Handy–Bessis bounds for the double well 0.5x⁶ − 2x²

A particle on the whole line has H = p² + V, with V = 0.5x⁶ − 2x² and ħ = 2m = 1. V has local minima of −1.54 at x ≈ ±1.07; a local maximum of 0 at x = 0. Bound the lowest level, E₀.

Bounds, including derived ones, are rounded outwards (lower ones down, upper ones up). Widths come from the printed numbers.

The lowest state has no node, so μₜ = ∫xᵗψ dx are the moments of a positive measure. For a test function h, (H − E)h = R with
  R = −h″ + (0.5x⁶ − 2x² − E)h.
At E = E₀, ∫Rψ dx = 0. Taking h = xᵗ for even t gives
  0.5μₜ₊₆ − 2μₜ₊₂ − Eμₜ − t(t − 1)μₜ₋₂ = 0
With μ₀ = 1, in terms of E, μ₂ and μ₄,
  μ₆ = 2E + 4μ₂
  μ₈ = 4 + 2Eμ₂ + 4μ₄
  μ₁₀ = 8E + 40μ₂ + 2Eμ₄
  μ₁₂ = 16 + 4E² + 16Eμ₂ + 76μ₄
  μ₁₄ = 264E + 608μ₂ + 4E²μ₂ + 16Eμ₄

Their Hankel matrix must be positive. For instance,
  μ₂μ₆ − μ₄² = 2Eμ₂ + 4μ₂² − μ₄² ≥ 0
  μ₄μ₈ − μ₆² = −4E² − 16Eμ₂ + 4μ₄ − 16μ₂² + 2Eμ₂μ₄ + 4μ₄² ≥ 0
Where that fails, some h has R > 0, which the integral above forbids at E₀. At E = −0.3,
  h = x⁶ − 6x⁴ + 2x² + 33
  h″ = 30x⁴ − 72x² + 4
  R = 0.5x¹² − 3x¹⁰ − x⁸ + 28.8x⁶ − 35.8x⁴ + 6.6x² + 5.9
R is positive, with minimum 1.7 at x ≈ ±0.933. As h > 0 too, the local energy E + R/h exceeds E, and E₀ > −0.3 (Barta).
At E = 1.3,
  h = x⁶ − 30x⁴ + 300x² − 600
  h″ = 30x⁴ − 360x² + 600
  R = 0.5x¹² − 15x¹⁰ + 148x⁸ − 241.3x⁶ − 591x⁴ + 1170x² + 180
R is positive, with minimum 57 at x ≈ ±1.53. Here h changes sign at x ≈ ±1.62. Kept only where h < 0, so that hR < 0, the test function is a trial state of energy below E, so E₀ < 1.3.
The table has the best bounds found as more moments are used, each with an exactly checked h. Diagonalization guides the search for E. The interval's width is relative to the first excitation energy, E₁ − E₀ ≈ 1.69.

moments up to | largest parity block | E₀ | width | seconds
x⁶ | 2 | ≥ −1.55 | — | 0.01
x⁸ | 3 | ≥ −1.55 | — | 0.01
x¹⁰ | 3 | ≥ −1.14 | — | 0.02
x¹² | 4 | [−0.19, 0.92] | 0.66 | 0.02
x¹⁴ | 4 | [−0.19, 0.19] | 0.22 | 0.02
x¹⁶ | 5 | [−0.09, 0.18] | 0.16 | 0.02
x²⁰ | 6 | [0.045, 0.079] | 0.020 | 0.02
x²⁴ | 7 | [0.0666, 0.076] | 0.0056 | 0.03
x²⁸ | 8 | [0.0670, 0.06841] | 8.3×10⁻⁴ | 0.04
x³² | 9 | [0.06788, 0.06801] | 7.7×10⁻⁵ | 0.05
x⁴⁰ | 11 | [0.0679488, 0.0679536] | 2.8×10⁻⁶ | 0.08

Any positive factor may multiply both the measure and the test function, which changes the recursion. With moments up to x¹⁶, and factors scaled to the diagonalized state's size:

factor | E₀ | width
exp(−0.2x²) | [−0.10, 0.110] | 0.12
exp(−0.5x²) | [0.021, 0.112] | 0.054
exp(−x²) | [0.052, 0.14] | 0.052
exp(−0.08x⁴) | [0.037, 0.0720] | 0.021
exp(−0.2x⁴) | ≤ 0.0689 | —
exp(−0.5x⁴) | ≤ 0.19 | —

With the factor exp(−0.08x⁴),
  R = −h″ + 0.64x³h′ + (0.3976x⁶ − 1.04x² − E)h
  0.3976μₜ₊₆ + 0.08(8t − 13)μₜ₊₂ − Eμₜ − t(t − 1)μₜ₋₂ = 0
At E = 0.02,
  h = x⁶ − 7x⁴ − x² + 68
  h′ = 6x⁵ − 28x³ − 2x
  h″ = 30x⁴ − 84x² − 2
  R = 0.3976x¹² − 2.7832x¹⁰ + 2.4024x⁸ + 16.3768x⁶ − 30.1x⁴ + 13.3x² + 0.64
R is positive, with minimum 0.23 at x ≈ ±0.993. Also h > 0, so E₀ > 0.02.
At E = 0.14,
  h = x⁸ − 20x⁶ + 110x⁴ + 40x² − 980
  h′ = 8x⁷ − 120x⁵ + 440x³ + 80x
  h″ = 56x⁶ − 600x⁴ + 1320x² + 80
  R = 0.3976x¹⁴ − 7.952x¹² + 47.816x¹⁰ − 40.236x⁸ − 275.648x⁶ + 594.2x⁴ − 306.4x² + 57.2
R is positive, with minimum 11 at x ≈ ±0.585. Here h changes sign at x ≈ ±2.10, so E₀ < 0.14.

moments up to | E₀ with this factor | width | seconds
x⁶ | ≥ −0.66 | — | 0.01
x⁸ | [−0.66, 0.47] | 0.67 | 0.01
x¹⁰ | [−0.60, 0.34] | 0.56 | 0.02
x¹² | [0.035, 0.34] | 0.18 | 0.02
x¹⁴ | [0.037, 0.12] | 0.049 | 0.02
x¹⁶ | [0.037, 0.0720] | 0.021 | 0.02
x²⁰ | [0.0673, 0.0699] | 0.0015 | 0.03
x²⁴ | [0.06785, 0.06801] | 9.5×10⁻⁵ | 0.03
x²⁸ | [0.067946, 0.0679550] | 5.3×10⁻⁶ | 0.04
x³² | [0.06795214, 0.0679530] | 5.1×10⁻⁷ | 0.06
x⁴⁰ | [0.06795221, 0.06795222] | 5.9×10⁻⁹ | 0.09

Let E* be the lowest level for odd states. With test functions x exp(−0.08x⁴) h,
  R = −h″ + (0.64x³ − 2x⁻¹)h′ + (0.3976x⁶ − 0.4x² − E)h
  0.3976μₜ₊₆ + 0.08(8t − 5)μₜ₊₂ − Eμₜ − t(t + 1)μₜ₋₂ = 0
  μ₆ = (1250E + 500μ₂)/497
  μ₈ = (7500 + 1250Eμ₂ − 1100μ₄)/497
  μ₁₀ = (−3375000E + 11075000μ₂ + 621250Eμ₄)/247009
At E = 1.66,
  h = x⁶ − 60x² + 205
  h′ = 6x⁵ − 120x
  h″ = 30x⁴ − 120
  R = 0.3976x¹² − 20.416x⁸ + 79.848x⁶ − 94.8x⁴ + 17.6x² + 19.7
R is positive, with minimum 1.1 at x ≈ ±1.10. Also h > 0, so E* > 1.66.
At E = 1.8,
  h = x⁸ − 12x⁶ + 20x⁴ + 250x² − 900
  h′ = 8x⁷ − 72x⁵ + 80x³ + 500x
  h″ = 56x⁶ − 360x⁴ + 240x² + 500
  R = 0.3976x¹⁴ − 4.7712x¹² + 12.672x¹⁰ + 56.32x⁸ − 365.04x⁶ + 688x⁴ − 490x² + 120
R is positive, with minimum 2.9 at x ≈ ±0.782. Here h changes sign at x ≈ ±2.35, so E* < 1.8.
Moments up to x⁴⁰ put E* in [1.75567525, 1.75567527], and E* − E₀ in [1.68772303, 1.68772306].